The dipole moment μ_y of CH₂CHCHCHCHCHS from energy bounds alone

C₆H₇S is the planar all-trans zigzag CH₂–CH–CH–CH–CH–CH–S, numbered 1 to 7 in that order. Its chain bonds lie in the yz plane at ±30° to +y, with the even atoms towards +z, and all its angles are 120°. It has C1–C2 = 1.36, C2–C3 = 1.44, C3–C4 = 1.39, C4–C5 = 1.42, C5–C6 = 1.41, C6–S7 = 1.68 and C–H = 1.09 Å. Ĥ is the Coulomb Hamiltonian of 7 π electrons (52 more are frozen) in 7 orbitals: π₁² π₂² π₃² π₄¹ of Hartree–Fock (ROHF) in cc-pVDZ, and the 3 virtual π combinations closest to the STO-3G space. Its rounded integrals define a finite-basis problem, not the continuum one. Energies are in mEh, with totals counted from E(ROHF) = −628.751 Eh. The spin-averaged Fock levels are π₁ −486 (26% on C4), π₂ −425 (26% on C6), π₃ −330, π₄ −149 (68% on S7), π₅ 155 (22% each on C1 and C3), π₆ 292 and π₇ 385 (26% each on C3 and C4). Percentages are uncertified weights of orbitals on atoms and, below, of vectors in excitations i → a of the ROHF determinant (only the largest are listed).

ψ is the lowest of 784 ²A″ states (in Cs), and A is the dipole moment μ_y, Σqy over all charges q, about the centre of nuclear charge (in D). Operators are projected on these states. Enclose ⟨A⟩ in ψ from the concavity of the lowest energy of Ĥ + λA, using a sharp floor under the second level and these trial states, found anew at each λ in fixed orbitals: configuration interaction with at most a given number of unpaired electrons, the seniority. Bounds are rounded outwards. Widths are taken from the printed bounds; other table entries, intermediate steps and diagnostics use unrounded values.

As exceptions, the worked example's bounds on ⟨A⟩, its δ and each λ* come from the printed numbers. The Ritz bound U is rounded up, and Temple's L down.

Shell by shell, ROHF gives −17.937 (frozen electrons) + 2×3.820 (π₁) + 2×2.739 (π₂) + 2×5.650 (π₃) − 10.941 (π₄) ≈ −4.46. A's spectrum lies between A₋ = −73 and A₊ = 71. With ψ as a trial state, the lowest ²A″ level of Ĥ + λ(A + 4.5) obeys E₀(λ) ≤ E₀(0) + λ(⟨A⟩ + 4.5). So ⟨A⟩ is enclosed by a Ritz bound U ≥ E₀(0) and Temple's L = E − σ²/(β − E) ≤ E₀(±λ), where E and σ are a trial state's mean energy and spread. β is the second level (at λ = 0, 37% π₃ → π₄) rounded down, and is proved by an untimed Cholesky factorization after lifting the lowest state. λ is in mEh per D.

Seniority 5 (770 functions) has U = −81.1. At λ = 5, L = −84.39 − 29.227²/(5 + 84.39) ≈ −94.0, so ⟨A⟩ ≥ −4.5 + (−94.0 + 81.1)/5 ≈ −7.1. At λ = −5, L = −94.31 − 31.429²/(2 + 94.31) ≈ −104.6, so ⟨A⟩ ≤ −4.5 + (−81.1 + 104.6)/5 ≈ 0.2.
λ | E | σ | β | L | ⟨A⟩
−20 | −230.8 | 24.6 | −152 | −238.6 | ≤ 3.4
−10 | −120.0 | 30.1 | −24 | −129.5 | ≤ 0.4
−5 | −94.3 | 31.4 | 2 | −104.6 | ≤ 0.2
−2 | −84.9 | 31.7 | 11 | −95.4 | ≤ 2.7
0 | −81.2 | 31.6 | 14 | −91.7 | –
2 | −80.0 | 31.2 | 14 | −90.4 | ≥ −9.2
5 | −84.4 | 29.2 | 5 | −94.0 | ≥ −7.1
10 | −120.9 | 19.4 | −43 | −125.8 | ≥ −9.0
20 | −342.5 | 21.8 | −243 | −347.3 | ≥ −17.9

Summed over excited states, the uncertified curvature −E₀″(0) is χ = 2×1.78²/96 (37% π₃ → π₄) + 2×6.94²/228 (42% π₃ → π₄) + 2×2.43²/355 (64% π₃ → π₅) + 2×2.86²/397 (24% π₃ → π₅) + … ≈ 0.611. If the uncertainty δ = U − L(0) = 10.6 and χ stayed constant, ±λ would give a width of 2δ/λ + χλ, which is least, 7.2, at λ* = √(21.2/0.611) ≈ 5.9. Of the actual 7.3, rounding aside, about 51% comes from the errors of L, 45% from curvature and the rest from the error of U.

For each trial space, trying round λ in a range set by λ*, the excitation gap and A's spread, and with the width in units of 1.21, the distance from ROHF's −4.46 to the uncertified true −3.25:
trial | dimension | ms each | δ | λ* | best λ tried | lower | upper | width
ROHF | 1 | <0.1 | 3700 | 110 | ±2 | A₋ | A₊ | 120
seniority 1 | 140 | 0.9 | 1400 | 68 | ±20 | −57 | A₊ | 110
seniority 3 | 560 | 13 | 580 | 44 | ±20 | −31 | 18 | 40
seniority 5 | 770 | 34 | 11 | 5.9 | ±5 | −7.1 | 0.2 | 6.0

Every interval contains the ROHF value, −4.46, so the direction of the correlation shift is not decided. The sign of ⟨A⟩ is left open. Of the uncertified shift, 1.21, changes of occupation (chiefly π₁ −0.051, π₂ −0.071, π₃ −0.117, π₅ +0.138 and π₆ +0.068) supply 0.42. The other 0.79 is off-diagonal, A_pq times the density matrix, with its largest terms from π₄–π₅ (2×5.43×0.115 ≈ 1.2) and π₃–π₄ (2×6.21×(−0.0553) ≈ −0.69).